Lower bounds from smaller clusters, for t K⁺ π⁻ π⁻

Four point charges move in continuous three-dimensional space, with H = Σ pᵢ²/2mᵢ + Σᵢ<ⱼ qᵢqⱼ/rᵢⱼ and ħ = 1. Particles 1 to 4 are t, K⁺, π⁻, π⁻, with charges +1, +1, −1, −1 and masses 26.58, 4.672, 1.321, 1.321 in muon masses, so that energies are in muonic hartree. Only Coulomb forces act, and nothing decays. E is the bottom of the spectrum, at zero total momentum, with identical particles symmetric in space. Labels such as 13 name groups of particles. Bound E by splitting H.

Bounds are rounded outwards (lower ones down, upper ones up). Gaps, and percentages of them, come from the printed numbers.

If H is split into pieces, E is at least the sum of their ground energies. An attraction −g/r with kinetic energy νk²/2, where the momentum k is conjugate to the separation, has the ground energy −g²/(2ν). An isolated pair has ν = 1/mᵢ + 1/mⱼ:
attracting pairs | g | ν | energy alone
13, 14 | 1 | 1/26.58 + 1/1.321 | −0.6292
23, 24 | 1 | 1/4.672 + 1/1.321 | −0.5149

Drop the repulsions (12, 34) and divide each particle's kinetic energy equally among its attractions. Rounded down, the pairs get ν₁₃ = ν₁₄ = 0.3973; ν₂₃ = ν₂₄ = 0.4855, so E ≥ −½[2 × 1/0.3973 + 2 × 1/0.4855] ≥ −4.5768. Better, particle 1 gives 0.5 to 13 and 0.5 to 14; 2 gives 0.5 to 23 and 0.5 to 24; 3 gives 0.56 to 13 and 0.44 to 23; 4 gives 0.56 to 14 and 0.44 to 24. Then ν₁₃ = ν₁₄ = 0.4427; ν₂₃ = ν₂₄ = 0.4401, and E ≥ −½[2 × 1/0.4427 + 2 × 1/0.4401] ≥ −4.5311.

At zero total momentum p₁ can be eliminated, and any combination Σcₙpₙ with cⱼ − cᵢ = 1 (and c₁ = 0) is conjugate to the separation of i and j. A semidefinite program picks
k₁₃ = 0.253p₂ + p₃ + 0.112p₄, ν₁₃ = 0.55
k₁₄ = 0.253p₂ + 0.112p₃ + p₄, ν₁₄ = 0.55
k₂₃ = −0.386p₂ + 0.614p₃ − 0.115p₄, ν₂₃ = 0.607
k₂₄ = −0.386p₂ − 0.115p₃ + 0.614p₄, ν₂₄ = 0.607
To three decimals, Σνk² is 0.251p₂² + 0.794p₃² + 0.794p₄² + 0.076p₂·p₃ + 0.076p₂·p₄ + 0.075p₃·p₄, and twice the kinetic energy is 0.252p₂² + 0.795p₃² + 0.795p₄² + 0.075p₂·p₃ + 0.075p₂·p₄ + 0.075p₃·p₄. Unrounded, the latter minus the former is positive semidefinite. So E ≥ −½[2 × 1/0.55 + 2 × 1/0.607] ≥ −3.4657.

A triple can also keep part of a repulsion. Each takes a positive part of the kinetic form, which fixes its three ν (rounded here, with their shares of the isolated values; the rest of each is spent in triples that lack that pair). Its energy is at least inf (hφ)/φ for its Hamiltonian h and any φ > 0 (Barta). Here log φ is a polynomial of 255 terms in compactified distances, and Bernstein expansions verify the infimum. With optimized shares:
134: potential −0.48/r₁₃ − 0.48/r₁₄ + 0.52/r₃₄, with ν₁₃ = 0.2930 (37%), ν₁₄ = 0.2930 (37%), ν₃₄ = 0.2929 (19%). Its pair 13 alone would have −0.3932, and the triple is above −0.39801.
234: potential −0.42/r₂₃ − 0.42/r₂₄ + 0.48/r₃₄, with ν₂₃ = 0.3068 (32%), ν₂₄ = 0.3068 (32%), ν₃₄ = 0.0582 (3.8%). Its pair 23 alone would have −0.2875, and the triple is above −0.29006.
123 (and likewise 124): potential −0.52/r₁₃ − 0.58/r₂₃ + 0.5/r₁₂, with ν₁₃ = 0.4531 (57%), ν₂₃ = 0.5473 (56%), ν₁₂ = 0.0148 (5.9%). Its pair 23 alone would have −0.3073, and the triple is above −0.38161.
So E ≥ −0.39801 − 0.29006 − 2 × 0.38161 ≥ −1.4513.

Alternatively, keep all six forces. At each distance R of its nuclei, a hydrogen molecule's electrons lie above the clamped curve W(R), which includes 1/R and is bounded below separately. Let −ε(s) be the resulting lower bound on the nuclear motion sk²/2 + W, so that ε(0) = 1.1746. Let 3 and 4 play the molecule's electrons, with an inverse mass of at least a = 0.757, and keep only the relative motion of 1 and 2, whose inverse masses, rounded down, add up to ν = 0.25162. Scaling gives s = ν/a ≥ 0.33, and E ≥ −ε/a = −1.0380/0.757 ≥ −1.3713. Better, give a share θ of the whole potential to this molecule, with a = 0.7562, and the rest to a second, of opposite charges, in which 1 and 2 play the electrons, with inverse mass b = 0.03762. What is left lets the nuclei vibrate with s = (0.25162 − 2b)/a ≥ 0.23 and (1.514 − 2a)/b ≥ 0.042. So E ≥ −1.0547θ²/a − 1.1168(1 − θ)²/b, whose maximum, near θ = 0.955, is at least −1.3322.

From above, 200 correlated Gaussians give E ≤ −1.2192, in ball arithmetic. Relative to that energy:
pieces | E ≥ | gap | seconds
pairs, equal shares | −4.5768 | 275% | –
pairs, tuned shares | −4.5311 | 272% | –
pairs, mixed momenta | −3.4657 | 184% | 0.04
triples | −1.4513 | 19% | 88
one hydrogen molecule | −1.3713 | 12% | –
two hydrogen molecules | −1.3322 | 9.3% | –
Thus −1.3322 ≤ E ≤ −1.2192, from the row for two hydrogen molecules. Triples close 90% of the gap that pairs leave.

The rest is uncertified. The triples' own trial energies add up to −1.4386, so up to about 5.5% of their gap comes from bounding them, and the rest from the splitting. With the repulsions dropped, the best triples would give about −3.31. In the Gaussian state the repulsion is 0.613 (12) and 0.562 (34), or 52% of the pairs' gap of 2.2465. Each triple's mean in that state exceeds its bound. The last column is the loss, relative to |E|, of the best splitting without that triple and its copies.
triple | mean | excess, over all copies | loss without it
134 | −0.32039 | 0.07762 | 18%
234 | −0.20835 | 0.08171 | 16%
123 (×2) | −0.34524 | 0.07274 | 81%

The relaxations' optimal ⟨1/r⟩, beside the Gaussian state's:
pairs | coupling | pairs' optimum | triples' optimum | Gaussians
12 | +1 | dropped | 0.57 | 0.613
13, 14 | −1 | 1.82 | 1.0 | 0.976
23, 24 | −1 | 1.65 | 0.89 | 0.831
34 | +1 | dropped | 0.36 | 0.562